Weighted clusters for the spin-1/2 XXZ model on the pendant-spin pyrochlore lattice, J = (1, 1), Δ = 2

Spins 1/2 sit on the infinite pyrochlore lattice with one extra site hanging from every site. Its 3D cell has eight sites (A1 to A4, B1 to B4), and A2(0,−1,0) is A2 shifted by (0,−1,0) cells. Each cell's 16 bonds form two symmetry classes:
class 1, J₁ = 1: A1–A2, A1–A2(0,−1,0), A1–A3, A1–A3(−1,0,0), A1–A4, A1–A4(0,0,1), A2–A3, A2–A3(−1,1,0), A2–A4, A2–A4(0,1,1), A3–A4, A3–A4(1,0,1) (making a connected net)
class 2, J₂ = 1: A1–B3, A2–B2, A3–B4, A4–B1 (to the pendant sites, making dimers)
H = Σ J (SˣᵢSˣⱼ + SʸᵢSʸⱼ + Δ SᶻᵢSᶻⱼ) counts each bond once, with Δ = 2 and ħ = 1. Bound the ground-state energy per site, e.

Bounds are rounded outwards (lower ones down, upper ones up). Unless stated otherwise, gaps and percentages come from the printed numbers.

Let t₁, t₂ be the means of ⟨SˣSˣ + SʸSʸ⟩ over each class and z₁, z₂ those of ⟨SᶻSᶻ⟩ over each class. Then e = 1.5 t₁ + 0.5 t₂ + 3z₁ + z₂. One bond splits by its total Sᶻ, with levels −1, 0, 0.5. Term by term, e ≥ −2 × 1 = −2.0000.

Any state bounds e from above. These repeat a unit along the given cell vectors, perhaps with commuting or disjoint gates on top, so that interval arithmetic can evaluate them on the infinite lattice.
optimized unit | repeated by | e ≤
eight unentangled spins | (1,0,0) (0,1,0) (0,0,1) | −0.5 + 10⁻⁶
eight spins with 16 commuting gates exp(−iθSᶻSᶻ), one a bond, in local axes | (1,0,0) (0,1,0) (0,0,1) | −0.6001
one 16-site cluster | (1,0,0) (1,−1,1) (0,1,1) | −0.5957
one 16-site cluster joined by two 4-site gates | (1,0,0) (0,1,2) (0,1,0) | −0.6112

For Anderson's cluster bound, spread one cell's total couplings, 12 for t₁, 4 for t₂, 24 for z₁ and 8 for z₂, over the matching terms in a cluster, to make an operator W. Averaged over its symmetry copies, ⟨W⟩ = 8e in the ground state, so e ≥ λ/8 for its lowest eigenvalue λ. The weights can be tuned, and other terms added with weights that cancel over equivalent places, since neither changes that average. These are six of 38 clusters tried with tuned weights, each the best trade-off of bound and simplicity in its size range, except III, picked as a weaker contrast:
I, a class-1 tetrahedron with one of its 16 neighbours: A1, A2, A3, A4, B2
II, A1 with six of its seven neighbours: A1, A2(0,−1,0), A3(−1,0,0), A4(0,0,1), A3, A4, B3
III, a class-1 tetrahedron with four of its 16 neighbours: A1, A2, A3, A4, B1, B2, B3, B4
IV, A1 with its seven neighbours and one further site: A1, A2(0,−1,0), A3(−1,0,0), A4(0,0,1), A2, A3, A4, B3, B2(0,−1,0)
V, a class-1 tetrahedron with seven of its 16 neighbours: A1, A2, A3, A4, B2, A1(0,1,0), A3(−1,1,0), A4(0,1,1), B1, B3, B4
VI, a class-1 bond with its ten neighbours and two further sites: A1, A2, A3, A4, B2, B3, A1(0,1,0), A2(0,−1,0), B1, B4, A3(−1,0,0), A4(0,0,1), A3(−1,1,0), A4(0,1,1)

The table has certified lower bounds on e, with the number of free weights in brackets. The gap is from a row's best bound to the best trial state's energy, relative to that energy's magnitude, 0.6112.
cluster | sites | bonds by class | equal weights | tuned weights | added pair terms | added four-site terms | gap | seconds
I | 5 | 6+1 | −0.7966 | −0.7257 (2) | none free | −0.7256 (3) | 19% | 0.1
II | 7 | 9+1 | −0.8536 | −0.7018 (10) | −0.6978 (16) | −0.6899 (122) | 13% | 0.5
III | 8 | 6+4 | −0.7256 | none free | none free | none free | 19% | 0.2
IV | 9 | 12+2 | −0.7852 | −0.6775 (16) | −0.6743 (32) | not run | 10% | 0.8
V | 11 | 12+4 | −0.7453 | −0.6733 (8) | −0.6686 (16) | not run | 9.4% | 1
VI | 14 | 18+4 | −0.7522 | −0.6649 (14) | −0.6620 (40) | not run | 8.3% | 20
On VI, tuned weights close 62% of the gap from −0.7522 and added pair terms 2.1%. The 7 sites of II beat the 8 of III by 0.0357.

Number the sites of VI from 1 to 14. Each row's terms share its weight evenly.
for | terms | equal weight | mean in a ground state of that W | tuned weight
t₁ | 1–2 | 2/3 | −0.065 | 1.61
t₁ | 1–3, 1–4, 2–3, 2–4 | 8/3 | −0.039 | 3.98
t₁ | 1–8, 2–7 | 4/3 | −0.030 | 1.77
t₁ | 1–11, 1–12, 2–13, 2–14 | 8/3 | −0.074 | 3.53
t₁ | 3–4 | 2/3 | −0.057 | 0.29
t₁ | 7–13, 7–14, 8–11, 8–12 | 8/3 | −0.207 | 0.55
t₁ | 11–12, 13–14 | 4/3 | −0.085 | 0.27
t₂ | 1–6, 2–5 | 2 | −0.330 | 3.41
t₂ | 3–10, 4–9 | 2 | −0.466 | 0.59
z₁ | 1–2 | 4/3 | −0.108 | 3.14
z₁ | 1–3, 1–4, 2–3, 2–4 | 16/3 | −0.024 | 9.53
z₁ | 1–8, 2–7 | 8/3 | −0.029 | 2.36
z₁ | 1–11, 1–12, 2–13, 2–14 | 16/3 | −0.071 | 4.71
z₁ | 3–4 | 4/3 | −0.059 | 1.68
z₁ | 7–13, 7–14, 8–11, 8–12 | 16/3 | −0.104 | 1.72
z₁ | 11–12, 13–14 | 8/3 | −0.043 | 0.86
z₂ | 1–6, 2–5 | 4 | −0.223 | 7.98
z₂ | 3–10, 4–9 | 4 | −0.243 | 0.02
Equal weights let t₁ be −0.207 on 7–13 but −0.030 on the equivalent 1–8. Tuning gives these two terms the weights 0.14 and 0.89, and both means become −0.066 in a mixture of the tuned W's lowest states. For total Sᶻ = 0, 1, 2, 3, 4, W's lowest levels are −5.3201, −5.3197, −5.3138, −5.3083, −5.2738, and no other sector goes below the least of them. With these rounded weights, interval Cholesky factorization proves W ≥ −5.3202, so e ≥ −0.6651. The table's −0.6649 comes from a separate certificate, with the weights tuned to seven decimals.

That optimum still tells apart operators that the lattice makes equivalent. Added terms equalize the sets (a), (b) and (c) in turn, each the best of up to four tried, using twelve of the 26 further free weights.
set | added terms | mean just before its turn | weight
(a) | SˣSˣ + SʸSʸ on 1–5, 2–6 | 0.045 | 0.06
(a) | SˣSˣ + SʸSʸ on 1–9, 1–10, 2–9, 2–10 | 0.042 | −1.47
(a) | SˣSˣ + SʸSʸ on 3–5, 3–6, 4–5, 4–6 | 0.041 | 0.25
(a) | SˣSˣ + SʸSʸ on 3–9, 4–10 | 0.026 | −0.7
(a) | SˣSˣ + SʸSʸ on 5–7, 6–8 | 0.046 | 0.62
(a) | SˣSˣ + SʸSʸ on 5–13, 5–14, 6–11, 6–12 | 0.046 | 1.24
(b) | Sᶻ₁Sᶻ₅, Sᶻ₂Sᶻ₆ | 0.052 | −0.01
(b) | Sᶻ₁Sᶻ₉, Sᶻ₁Sᶻ₁₀, Sᶻ₂Sᶻ₉, Sᶻ₂Sᶻ₁₀ | 0.050 | −4.16
(b) | Sᶻ₃Sᶻ₅, Sᶻ₃Sᶻ₆, Sᶻ₄Sᶻ₅, Sᶻ₄Sᶻ₆ | 0.052 | 0.77
(b) | Sᶻ₃Sᶻ₉, Sᶻ₄Sᶻ₁₀ | 0.041 | −1.68
(b) | Sᶻ₅Sᶻ₇, Sᶻ₆Sᶻ₈ | 0.053 | 1.7
(b) | Sᶻ₆Sᶻ₁₁, Sᶻ₆Sᶻ₁₂, Sᶻ₅Sᶻ₁₃, Sᶻ₅Sᶻ₁₄ | 0.053 | 3.38
(c) | Sᶻ₁Sᶻ₁₃, Sᶻ₁Sᶻ₁₄, Sᶻ₂Sᶻ₁₁, Sᶻ₂Sᶻ₁₂ | 0.009 | −0.03
(c) | Sᶻ₃Sᶻ₇, Sᶻ₄Sᶻ₇, Sᶻ₃Sᶻ₈, Sᶻ₄Sᶻ₈ | 0.021 | 0.03
(c) | Sᶻ₃Sᶻ₁₂, Sᶻ₃Sᶻ₁₄, Sᶻ₄Sᶻ₁₁, Sᶻ₄Sᶻ₁₃ | 0.023 | 0
The 18 earlier weights are now 1.86, 3.76, 1.9, 3.8, 0.08, 0.4, 0.2, 3.54, 0.46, 3.22, 6.96, 3.83, 7.61, 0.22, 1.44, 0.72, 8.4, −0.4. With this rounding, W ≥ −5.2996, so e ≥ −0.6625, a gain of 0.0026. With unrounded weights, the three steps bring 23.2%, 66.4% and 10.4% of the gain. The table's −0.6620 comes from a separate certificate, with all 40 free weights tuned to seven decimals.

The best lower bound is the table's entry for VI with added pair terms, whose certificate isn't printed. So −0.6620 ≤ e ≤ −0.6112, which is 0.1112 to 0.1620 below the unentangled state's −0.5.
uncertified mean | optimum of cluster VI | best trial state | difference × coefficient in e
t₁ | −0.0628 | −0.0473 | 0.0233
t₂ | −0.3625 | −0.3263 | 0.0181
z₁ | −0.0540 | −0.0482 | 0.0174
z₂ | −0.2246 | −0.2325 | −0.0079
The last column adds up to 0.0509, which differs from cluster VI's gap of 0.0508 owing to rounding.

Retuning cluster V, without added terms, at other values of Δ gives these bounds, beside its uncertified means:
Δ | e ≥ | t₁ | t₂ | z₁ | z₂
0.5 | −0.4159 | −0.10 | −0.41 | −0.03 | −0.18
1 | −0.4917 | −0.08 | −0.40 | −0.04 | −0.20
1.5 | −0.5785 | −0.08 | −0.38 | −0.05 | −0.21
2.5 | −0.7743 | −0.06 | −0.32 | −0.06 | −0.23
3 | −0.8801 | −0.06 | −0.30 | −0.07 | −0.23
4 | −1.1021 | −0.05 | −0.24 | −0.07 | −0.24
Used as a trial state at another Δ, the original ground state has energy e + (1.5 z₁ + 0.5 z₂)(Δ − 2), which can't be below that row's bound. Since e ≤ −0.6112, Δ = 4 gives 1.5 z₁ + 0.5 z₂ ≥ (−1.1021 + 0.6112)/2 ≥ −0.246 and Δ = 0.5 gives 1.5 z₁ + 0.5 z₂ ≤ (−0.4159 + 0.6112)/(−1.5) ≤ −0.130.